Cutting a 16-site piece of the square lattice into fragments: lower bounds in the attractive Hubbard model

The sites, with one orbital each, lie on a square grid:

 1   2
 3   4   5   6   7   8
     9      10  11  12
    13  14  15
            16

The 19 nearest-neighbour bonds are 1–2, 3–4–5–6–7–8, 10–11–12, 13–14–15–16, 1–3, 2–4, 4–9, 6–10, 7–11, 8–12, 9–13 and 10–15. The Hamiltonian is H = −t Σ hᵢⱼ + Σ εᵢnᵢ + U Σ nᵢ↑nᵢ↓, where hᵢⱼ = Σσ (c†ᵢσ cⱼσ + h.c.) hops along a bond. Here t = 1 and U = −4, so energies are in units of t. The site energy εᵢ is −3 on site 9, and 0 elsewhere.

We bound E₀, the lowest energy of this finite lattice model with 15 electrons, using interacting pieces of at most six sites.

Bounds are rounded outwards (lower ones down, upper ones up, after a tiny safety margin that can shift even round values). Gaps and percentages come from the printed numbers.

From above, the best determinant found gives −42.619 and a matrix-product state of bond dimension 200 gives E₀ ≤ −44.239, with a hopping energy of −15.6. For a lower bound, put xᵢ = nᵢ − 1 and qᵢ = xᵢ²/2. Since Σxᵢ = −1, the on-site terms equal −4Σqᵢ − 3x₉ − 1, and any multiple μ(Σxᵢ + 1) can be subtracted. If H is cut into pieces, E₀ is at least the sum of their lowest eigenvalues, each taken over all electron numbers N and spins S (Anderson's bound).

Start with the bonds. Each term is shared equally among those of the 19 pieces that contain it. Here μ = −1.2, which leaves a constant of 0.2. Like pieces share a row.

piece | how many | N, S | energy ≥
−h₁₂ − 2(q₁ + q₂) + 0.6(x₁ + x₂) | 4 | 2, 0 | −3.237
−h₂₄ − 2q₂ − q₄ + 0.6x₂ + 0.3x₄ | 3 | 2, 0 | −2.929
−h₄₉ − q₄ − 2q₉ + 0.3x₄ − 0.9x₉ | 1 | 2, 0 | −3.420
−h₅₆ − 2q₅ − (4/3)q₆ + 0.6x₅ + 0.4x₆ | 4 | 2, 0 | −3.021
−h₆₇ − (4/3)(q₆ + q₇) + 0.4(x₆ + x₇) | 5 | 2, 0 | −2.775
−h₉,₁₃ − 2(q₉ + q₁₃) − 0.9x₉ + 0.6x₁₃ | 1 | 2, 0 | −4.070
−h₁₅,₁₆ − (4/3)q₁₅ − 4q₁₆ + 0.4x₁₅ + 1.2x₁₆ | 1 | 0, 0 | −4.267

So E₀ ≥ 0.2 − 4×3.237 − 3×2.929 − 3.420 − 4×3.021 − 5×2.775 − 4.070 − 4.267 = −59.251. The pieces' ground states disagree: ⟨q₁₅⟩ is 0.329 in {10, 15} but 0.500 in {15, 16} (the symmetry-averaged trial state has 0.374). Moving a little of a term to the piece where it contributes the higher energy raises the sum.

The next table tunes the shares, then adds a free-electron piece that spans the whole graph (its minimum is −Σ|one-electron levels|), and then lets overlapping pieces trade terms Sᵢ·Sⱼ, xᵢxⱼ and longer hops that cancel in the sum. Each entry has its own tuned μ. A piece that lies inside a larger one is dropped. A linking piece is a bond that those rings miss, with its neighbours if that makes at most six.

pieces | how many | sites in each | equal | tuned | free piece | trades | gap/hopping energy | seconds
bonds | 19 | 2 | −59.15 | −57.92 | −51.58 | −51.58 | 47% | 2.1
stars (a site and its neighbours) | 15 | 3–5 | −50.15 | −47.85 | −47.74 | −47.54 | 21% | 3.4
connected triples | 30 | 3 | −52.20 | −50.04 | −49.03 | −48.84 | 29% | 6.7
squares with linking pieces | 10 | 4–6 | −48.37 | −46.49 | −46.49 | −46.31 | 13% | 21
connected sets of four | 45 | 4 | −51.45 | −46.78 | −46.78 | −46.49 | 14% | 34
fused squares (joined in pairs where they share a bond) with linking pieces | 9 | 4–6 | −47.84 | −45.99 | −45.99 | −45.80 | 10% | 21
bonds with all their neighbours | 12 | 4–6 | −48.61 | −45.89 | −45.89 | −45.71 | 9.4% | 51

For the bonds with all their neighbours, the three steps remove 62%, 0% and 4% of the equal shares' gap.

Here is a whole certificate on the fused squares with linking pieces, with the shares from the column “tuned” rounded. Here μ = −0.15, which leaves a constant of −0.85. A piece's slack is its mean in the trial state less its bound.

piece | copies | N, S | energy ≥ | slack
−(h₁₂ + h₁₃) − 0.55(h₂₄ + h₃₄) − 4q₁ − 3.75(q₂ + q₃) + 0.3q₄ + 0.15(x₁ + x₂ + x₃) + 0.05x₄ | 1 | 3, 1/2 | −7.408 | 0.151
−0.2(h₂₄ + h₃₄) − 0.35h₄₅ − 0.1(h₄₉ + h₅₆) − 0.2(q₂ + q₃) − 1.6q₄ − 1.05q₅ + 0.05q₆ + 0.1x₄ + 0.05x₅ − 0.05x₉ | 1 | 8, 0 | −2.089 | 0.176
−0.25(h₂₄ + h₃₄) − 0.4h₄₅ − 0.9h₄₉ − 0.7h₉,₁₃ − 0.05(q₂ + q₃) − 2.55q₄ − 0.35q₅ − 3.9q₉ − 0.05x₄ − 2.4x₉ − 0.1x₁₃ | 1 | 8, 0 | −6.727 | 0.262
−0.25h₄₅ − 0.9h₅₆ − 0.55h₆₇ − 0.5h₆,₁₀ − 0.15q₄ − 2.6q₅ − 4.3q₆ − 0.35q₇ − 0.1q₁₀ + 0.05x₄ + 0.1x₅ | 1 | 4, 0 | −5.077 | 0.459
−0.05(q₉ + q₁₃) | 1 | tie, 0 to 4 electrons | −0.051 | 0.007
−0.45h₆₇ − 0.15h₆,₁₀ − (h₇₈ + h₇,₁₁ + h₈,₁₂ + h₁₁,₁₂) − 0.55h₁₀,₁₁ + 0.2q₆ − 3.65q₇ − 4(q₈ + q₁₂) − 0.4q₁₀ − 3.8q₁₁ + 0.15(x₆ + x₇ + x₈ + x₁₁ + x₁₂) + 0.1x₁₀ | 1 | 4, 0 | −10.624 | 0.408
−0.35(h₆,₁₀ + h₁₄,₁₅) − 0.45h₁₀,₁₁ − 0.85h₁₀,₁₅ − 0.7h₁₅,₁₆ + 0.05q₆ − 3.55q₁₀ − 0.2q₁₁ − 0.15q₁₄ − 2.85q₁₅ − 2.8q₁₆ + 0.05x₁₀ − 0.05x₁₄ + 0.15x₁₅ + 0.1x₁₆ | 1 | 6, 0 | −6.347 | 0.284
−0.3(h₉,₁₃ + h₁₄,₁₅) − 0.7h₁₃,₁₄ − 0.05q₉ − 3.35q₁₃ − 2.25q₁₄ + 0.05q₁₅ − 0.4x₉ + 0.15(x₁₃ + x₁₄) − 0.05x₁₅ | 1 | 4, 0 | −3.960 | 0.074
−0.15h₁₀,₁₅ − 0.3(h₁₃,₁₄ + h₁₅,₁₆) − 0.35h₁₄,₁₅ + 0.05q₁₀ − 0.6q₁₃ − 1.6q₁₄ − 1.2(q₁₅ + q₁₆) + 0.1x₁₃ + 0.05(x₁₄ + x₁₅ + x₁₆) | 1 | 4, 0 | −2.985 | 0.057

So E₀ ≥ −0.85 − 7.408 − 2.089 − 6.727 − 5.077 − 0.051 − 10.624 − 6.347 − 3.960 − 2.985 = −46.118. The slacks add up to 1.878, which is this certificate's gap up to rounding, and 24% of that lies in the piece on {4, 5, 6, 7, 10}. The best entry in the table of all the cuts gives −45.71 ≤ E₀ ≤ −44.239.